An electron and a repulsive charge in a magic-angle cone: hypervirial bounds

In effective atomic units, H = −½∇² + 1/r acts in the 3D continuum region r < 5, cos θ > 1/√3, with ψ = 0 at r = 5 and ψ = 0 on the cone. Use moments of the density to locate E, the second level with the angular factor 3cos²θ − 1, and its force on the wall at r = R = 5, meaning −∂E/∂R at fixed potential. Levels are counted within that sector.

Bounds, including intermediate ones, are rounded outwards (lower ones down, upper ones up). Gaps come from the printed numbers.

With r = 5x and e = 50E, u = r × (radial function) obeys −u″ + Qu = eu, where Q = 6/x² + 10/x. Let ∫u² dx = 1 and w = u′(1)². For g(0) = 0, the commutator with g∂ + ∂g gives ⟨Dg⟩ = g(1)w, where Dg = ½g‴ + 2(e − Q)g′ − Q′g. So
  g = x: w = 2e − 10⟨1/x⟩
  g = x²: w = 4e⟨x⟩ − 12⟨1/x⟩ − 30
  g = x³: w = 6e⟨x²⟩ − 21 − 50⟨x⟩
  g = x⁴: w = 8e⟨x³⟩ − 24⟨x⟩ − 70⟨x²⟩
  g = x⁵: w = 10e⟨x⁴⟩ − 18⟨x²⟩ − 90⟨x³⟩
  g = x⁶: w = 12e⟨x⁵⟩ − 110⟨x⁴⟩
  g = x⁷: w = 14e⟨x⁶⟩ + 33⟨x⁴⟩ − 130⟨x⁵⟩
  g = x⁸: w = 16e⟨x⁷⟩ + 84⟨x⁵⟩ − 150⟨x⁶⟩
If Dg > 0 inside and g(1) ≤ 0, the two sides have opposite signs, so no level has that e. Dg is linear in e, so checking two energies excludes all between. The windows below are placed knowing the levels, from local-energy bounds.

g = 2x − 26x² + 149x³ − 466x⁴ + 833x⁵ − 843x⁶ + 448x⁷ − 97x⁸ has g(1) = 0 and
  x·Dg = e(4x − 104x² + 894x³ − 3728x⁴ + 8330x⁵ − 10116x⁶ + 6272x⁷ − 1552x⁸) + 292 − 2349x + 3734x² + 17626x³ − 74970x⁴ + 107514x⁵ − 66388x⁶ + 14550x⁷.
At e = 63 that is 292 − 2097x − 2818x² + 73948x³ − 309834x⁴ + 632304x⁵ − 703696x⁶ + 409686x⁷ − 97776x⁸, which stays above 0.1 on 0 < x < 1, coming closest near x = 0.57.
At e = 73 that is 292 − 2057x − 3858x² + 82888x³ − 347114x⁴ + 715604x⁵ − 804856x⁶ + 472406x⁷ − 113296x⁸, which stays above 0.22 on 0 < x < 1, coming closest near x = 0.50.
This excludes 63 ≤ e ≤ 73.

g = 7x − 90x² + 461x³ − 1011x⁴ + 4596x⁶ − 9806x⁷ + 9593x⁸ − 4657x⁹ + 907x¹⁰ has g(1) = 0 and
  x·Dg = e(14x − 360x² + 2766x³ − 8088x⁴ + 55152x⁶ − 137284x⁷ + 153488x⁸ − 83826x⁹ + 18140x¹⁰) + 1010 − 6981x + 1214x² + 70770x³ − 829158x⁵ + 2080592x⁶ − 2165442x⁷ + 1020254x⁸ − 172330x⁹.
At e = 79 that is 1010 − 5875x − 27226x² + 289284x³ − 638952x⁴ − 829158x⁵ + 6437600x⁶ − 13010878x⁷ + 13145806x⁸ − 6794584x⁹ + 1433060x¹⁰, which stays above 0.4 on 0 < x < 1, coming closest near x = 0.51.
At e = 82 that is 1010 − 5833x − 28306x² + 297582x³ − 663216x⁴ − 829158x⁵ + 6603056x⁶ − 13422730x⁷ + 13606270x⁸ − 7046062x⁹ + 1487480x¹⁰, which stays above 0.39 on 0 < x < 1, coming closest near x = 0.49.
This excludes 79 ≤ e ≤ 82.

Local-energy bounds show that the second level is the only one between e = 82 and 139, with the next Δ ≈ 72.0 higher. For each degree of g, linear programs extend chains of excluded windows inwards from those two values until the steps become small, each aimed part of the way to the known level and checked exactly. On what is left, any g with g(1) = 1 puts w between the extremes of Dg.
degree | new windows | e ≥ | e ≤ | gap/Δ | w ≥ | w ≤ | seconds
4 | 0 | 82 | 139 | 0.79 | – | – | 0.04
6 | 0 | 82 | 139 | 0.79 | – | – | 0.06
8 | 0 | 82 | 139 | 0.79 | – | – | 0.07
10 | 3 | 91 | 139 | 0.67 | – | – | 0.2
12 | 17 | 100 | 115 | 0.21 | 181 | 208 | 0.6
14 | 14 | 101.7 | 103.6 | 0.026 | 183.9 | 187.3 | 0.6
16 | 12 | 102.65 | 102.97 | 0.0044 | 185.61 | 186.21 | 0.6
The best of these give 2.0530 ≤ E ≤ 2.0594, and the force w/(2R³) = w/250 lies between 0.7424 and 0.7449.

The eigenfunction has e ≈ 102.8, ⟨1/x⟩ ≈ 1.971, ⟨x⟩ ≈ 0.5826 and ⟨x²⟩ ≈ 0.3827 (uncertified), so the first relation reads w ≈ 205.6 − 19.7 ≈ 186.